A stack of two layers of electrons and holes

Fermions with the Coulomb interaction fill parallel planes, each with density 1/(πr_s²) and a neutralizing background in that plane, with no tunnelling. In Hartree units, we bound the ground-state energy per particle, ε, for d = 0.4, 0.8 and 2.

Layer | Height z | Charge | r_s | Flavours | Principal masses
1 | 0 | −1 | 1 | 6 | 5, 45
2 | d | 1 | 2 | 2 | 1, 4

Bounds on ε are rounded outwards (lower ones down, upper ones up). Gaps and the trial's gain come from the printed numbers.

A layer with ν flavours has kinetic energy at least t = 1/(ν m r_s²), and its Fermi sea has the exchange energy −8/(3π√ν r_s), with m the masses' geometric mean and exchange reduced by the ellipse. From above, each layer is independently a sea, a polarized sea or a crystal (a polarized determinant of Gaussians on a triangular lattice). Let x be its share of the particles.

Layer | Share x | t | Exchange | Best state | Kinetic | Potential
1 | 4/5 | 0.0111 | −0.322 | crystal | 0.1595 | −0.9433
2 | 1/5 | 0.0625 | −0.291 | polarized | 0.1250 | −0.4120
So Σxt = 0.0214 and ε ≤ −0.684.

From below (Onsager, Lieb–Narnhofer), smear each charge of layer i, and its background, over a ball of radius Rᵢ, and let zᵢⱼ be the layers' distances. By Newton's theorem that can only lower repulsion, and leaves attraction alone if Rᵢ + Rⱼ ≤ zᵢⱼ. The smeared energy is positive, once the self-energies 3x/(5R) are added. A sheet's potential is −2πn|z|, so unsmearing the backgrounds costs xᵢ⟨|zᵢⱼ + h − h′| − zᵢⱼ⟩/r_s,j² for each ordered pair of layers, h and h′ being heights in their balls. Within a layer that's 18xR/(35r_s²). For hollow shells 3/5 and 18/35 become 1/2 and 2/3.

d = 0.4 | 1 | 2
R | 0.264 | 0.136
R/r_s | 0.26 | 0.068
self-energy | 1.8182 | 0.8824
own background | 0.1086 | 0.0035
Opposite charges about touch for 1–2 (0.264 + 0.136 ≤ 0.4). No two layers' balls overlap. So ε ≥ 0.0214 − 2.7006 − 0.1121, which certifies −2.792.

d = 0.8 | 1 | 2
R | 0.51 | 0.29
R/r_s | 0.51 | 0.15
self-energy | 0.9412 | 0.4138
own background | 0.2098 | 0.0075
Opposite charges about touch for 1–2 (0.51 + 0.29 ≤ 0.8). No two layers' balls overlap. So ε ≥ 0.0214 − 1.3550 − 0.2173, which certifies −1.551.

d = 2 | 1 | 2
R | 0.98 | 1.02
R/r_s | 0.98 | 0.51
self-energy | 0.4898 | 0.1176
own background | 0.4032 | 0.0262
Opposite charges about touch for 1–2 (0.98 + 1.02 ≤ 2). No two layers' balls overlap. So ε ≥ 0.0214 − 0.6074 − 0.4294, which certifies −1.016.

ε ≥ | d = 0.4 | d = 0.8 | d = 2
equal shells | −2.592 (R = 0.2) | −1.456 (R = 0.4) | −1.044 (R = 0.94)
unequal shells | −2.375 | −1.389 | −1.028
unequal balls | −2.792 | −1.551 | −1.016
best gap/0.705, the trial's gain over Σxt | 240% | 100% | 47%